Is the ground state in a magnetic field rotationally symmetric?

(a) A particle in the plane has H = −∇² − BL + B²r²/4 + v, with L its angular momentum, B = 2 and v = r⁴/4 − 4r². Let E(m) be its lowest energy with L = m. Without a field the ground state has m = 0. Prove or refute that it still has.
(b) As in (a), with B = 4.
(c) As in (a), with B = 10.

Bounds are rounded outwards (lower ones down, upper ones up). Differences and percentages come from the rounded numbers as printed.

(a) For ψ = rᵐe^(imθ)f(r) with m ≥ 0, f is a radial function in 2m + 2 dimensions with V = v + B²r²/4 − mB, and E(−m) = E(m) + 2mB.

For m = 5, V = r⁴/4 − 3r² − 10. Take f = φ = r^(9/2) e^(−3r²/4), so that f′/φ = 9/(2r) − 3r/2. Averaging over the normalized φ², ⟨rⁿ⁺²⟩/⟨rⁿ⟩ = (n + 21)/3, so ⟨1/r²⟩ = 3/19, ⟨r²⟩ = 7 and ⟨r⁴⟩ = 161/3. Then
  kinetic = ⟨9r²/4 − 27/2 + 81/(4r²)⟩ = 63/4 − 27/2 + 243/76 = 207/38
  potential = ⟨r⁴/4 − 3r² − 10⟩ = 161/12 − 21 − 10 = −211/12
and E(5) ≤ 207/38 − 211/12 = −2767/228 < −12.13.

For m = 0, V = r⁴/4 − 3r². For real W(r), integrating ‖ψ′ + Wψ‖² by parts gives H = A†A + U, with A = d/dr + W and U = V + div W − W², where div W = W′ + W/r (it is enough to treat ψ that vanish near r = 0). As A†A ≥ 0, E(0) ≥ inf U, and a number lies under U if the difference can be written with no negative term. With W = ar², U = (1/4 − a²)r⁴ − 3r² + 3ar, and inf U is largest near a = 0.0991. For W = r²/5,
  div W = 3r/5 and W² = r⁴/25
  U = 21r⁴/100 − 3r² + 3r/5
  U + 37/4 = 21r⁴/100 − 3r² + 3r/5 + 37/4 = r(r − 8/3)²(21r/100 + 28/25) + (37/25)(r − 5/2)² + 8r/225 ≥ 0
so E(0) ≥ −37/4 = −9.25.

So the claim is false. Uncertified, the levels for m = 0 to 5 are −6.698, −8.476, −9.856, −10.900, −11.661 and −12.176. The proved E(0) − E(5) ≥ −9.25 + 12.13 = 2.88 is 53% of the numerical difference.

(b) For m = 5, V = r⁴/4 − 20. Take f = φ = r² e^(−r²), so that f′/φ = 2/r − 2r. Averaging over the normalized φ², ⟨rⁿ⁺²⟩/⟨rⁿ⟩ = (n + 16)/4, so ⟨1/r²⟩ = 2/7, ⟨r²⟩ = 4 and ⟨r⁴⟩ = 18. Then
  kinetic = ⟨4r² − 8 + 4/r²⟩ = 16 − 8 + 8/7 = 64/7
  potential = ⟨r⁴/4 − 20⟩ = 9/2 − 20 = −31/2
and E(5) ≤ 64/7 − 31/2 = −89/14 < −6.35.

For m = 0, V = r⁴/4. With W = ar, U = r⁴/4 − a²r² + 2a, and inf U is largest near a = 0.794. For W = 2r/3,
  div W = 4/3 and W² = 4r²/9
  U = r⁴/4 − 4r²/9 + 4/3
  U − 9/8 = r⁴/4 − 4r²/9 + 5/24 = (1/4)(r² − 8/9)² + 7/648 ≥ 0
so E(0) ≥ 9/8 > 1.12.

So the claim is false. Uncertified, the levels for m = 0 to 5 are 1.477, −0.602, −2.376, −3.909, −5.242 and −6.399. The proved E(0) − E(5) ≥ 1.12 + 6.35 = 7.47 is 95% of the numerical difference.

(c) For m = 5, V = r⁴/4 + 21r² − 50. The state f = e^(−ar²/2) has ⟨rⁿ⁺²⟩/⟨rⁿ⟩ = (n + 12)/(2a), and kinetic energy 6a. So ⟨H⟩ = 6a + 21/(2a²) + 126/a − 50, which has a minimum near a = 4.66, and a = 5 gives E(5) ≤ 30 + 21/50 + 126/5 − 50 = 281/50 = 5.62.

For m = 0, V = r⁴/4 + 21r². With W = ar, U = r⁴/4 + (21 − a²)r² + 2a, and inf U is largest near a = 4.59. For W = 23r/5,
  div W = 46/5 and W² = 529r²/25
  U = r⁴/4 − 4r²/25 + 46/5
  U − 55/6 = r⁴/4 − 4r²/25 + 1/30 = (1/4)(r² − 8/25)² + 29/3750 ≥ 0
so E(0) ≥ 55/6 > 9.16.

So the claim is false. Uncertified, the levels for m = 0 to 5 are 9.189, 8.401, 7.637, 6.896, 6.177 and 5.482. The proved E(0) − E(5) ≥ 9.16 − 5.62 = 3.54 is 95% of the numerical difference.